22 particles with the Yukawa repulsion exp(−2r)/r in a periodic 3D cell

22 identical classical particles lie in a periodic cell of volume 22, which is a cube. They and their images interact by v(r) = exp(−2r)/r. Enclose e₀, the least value of the energy per particle e.

Bounds are rounded outwards (lower ones down, upper ones up). Gaps come from the printed bounds.

The edges are 2.802, 2.802, 2.802, and the wave exp(2πik·x) with indices (n₁ n₂ n₃) has k² = q/7.851, where q = n₁² + n₂² + n₃². Take Ewald's split v = s + w with s = ∫ exp(−τr²) exp(−1/τ) dτ/√(πτ) over τ > π, and let a hat denote the Fourier transform. Then e = b + ½ Σ s(r) + ½ Σ m ŵ(k). The first sum is over a particle's partners and images, averaged over particles, and the second over k ≠ 0, with m = |Σ exp(2πik·x)|²/484. The constant is b = [ŵ(0) − w(0)]/2 = 0.840122. Both sums are nonnegative, so e₀ ≥ 0.8401.

A Bravais lattice fits if its reciprocal basis has integer indices with determinant ±22. The best found are:
basis | q | first three r (partners) | ½ Σ s | ½ Σ m ŵ | e, at most
(2 2 0) (2 −1 −2) (3 −1 1) | 8, 9, 11 | 1.05 (2), 1.081 (2), 1.096 (2) | 0.021871 | 0.021557 | 0.88355
(2 −1 −2) (1 2 2) (0 2 −2) | 9, 9, 8 | 1.027 (2), 1.05 (2), 1.081 (2) | 0.023735 | 0.023067 | 0.88693
(2 −1 −1) (0 3 −1) (1 0 3) | 6, 10, 10 | 0.953 (2), 0.978 (2), 1.103 (2) | 0.03157 | 0.03305 | 0.9048
(1 2 −1) (2 −1 2) (1 −1 −3) | 6, 9, 11 | 0.901 (2), 1.003 (2), 1.167 (2) | 0.0348 | 0.0344 | 0.9094
The best of 304 numerical descents is lower by 0.00059. A particle's nearest partners average 0.73 at 1.02–1.03, 0.91 at 1.04–1.05, 1.45 at 1.07–1.09, 5.82 at 1.10–1.15, 0.36 at 1.16 and 1.09 at 1.17–1.18, and its verified energy gives e₀ ≤ 0.88296.

Following Delsarte and Yudin, move a function g(x) = Σ g_k cos(2πk·x)/22 from the first sum to the second. Both stay nonnegative if g lies below s summed over images and g_k ≥ −ŵ(k), and the bound rises by [g₀ − g(0)]/2. Linear programs find g, and Taylor bounds on boxes prove the inequality. Gaps are relative to the 0.0428 between b and the upper bound. Unused waves have g_k = 0, so their ½ Σ m ŵ is dropped, which is listed for the best trial on the same scale. The relaxed (dual) optimum can give an unused wave an impossible m ≤ −0.002, and the first with k² < 5.5 is named.
q up to | waves | lower bound | gap | dropped | violated | seconds
2 | 18 | 0.8422 | 95% | 50% | m(1 1 1) = −0.64 | 0.1
5 | 56 | 0.8558 | 63% | 49% | m(2 1 1) = −0.10 | 0.2
9 | 122 | 0.8656 | 41% | 19% | m(4 0 0) = −0.084 | 0.3
19 | 364 | 0.87905 | 9.1% | under 0.1% | m(3 3 2) = −0.036 | 0.7
27 | 618 | 0.87928 | 8.6% | under 0.1% | m(5 2 2) = −0.051 | 1.1
38 | 1020 | 0.87934 | 8.5% | under 0.1% | m(4 4 3) = −0.0090 | 1.6
So 0.87934 ≤ e₀ ≤ 0.88296.

Some waves of the best certificate, with m averaged over those related by symmetry (uncertified; 0 means zero within the solvers' tolerance):
indices | number | q | k | ŵ | ŵ + g_k | m, relaxed | m, trial
(1 0 0) | 6 | 1 | 0.357 | 0.679 | 0.708 | 0 | 6×10⁻⁷
(1 1 0) | 12 | 2 | 0.505 | 0.292 | 0.302 | 0 | 7×10⁻⁶
(1 1 1) | 8 | 3 | 0.618 | 0.144 | 0.144 | 0 | 1×10⁻⁵
(2 0 0) | 6 | 4 | 0.714 | 0.0765 | 0.0695 | 0 | 3×10⁻⁵
(2 1 0) | 24 | 5 | 0.798 | 0.0424 | 0.0338 | 0 | 0.00057
(2 1 1) | 24 | 6 | 0.874 | 0.0242 | 0.0150 | 0 | 0.00062
(2 2 0) | 12 | 8 | 1.009 | 0.00842 | 0.0014 | 0 | 0.075
(2 2 1) | 24 | 9 | 1.071 | 0.00506 | 0 | 0.14 | 0.14
(3 0 0) | 6 | 9 | 1.071 | 0.00506 | 0 | 0.0033 | 0.014
(3 1 0) | 24 | 10 | 1.129 | 0.00308 | 0 | 0.15 | 0.11
(3 1 1) | 24 | 11 | 1.184 | 0.00189 | 0 | 0.15 | 0.13
(2 2 2) | 8 | 12 | 1.236 | 0.00117 | 0 | 0.22 | 0.023
(3 2 0) | 24 | 13 | 1.287 | 0.000726 | 0 | 0.042 | 0.055
Over all waves, and from unrounded values, the trial's ½ Σ (ŵ + g_k) m is 41% of the gap, with 17% from (2 2 0), and its pairs' s − g is the rest.

The infinite fcc crystal has e = 0.88017. That lies within the enclosure, so no frustration is proved.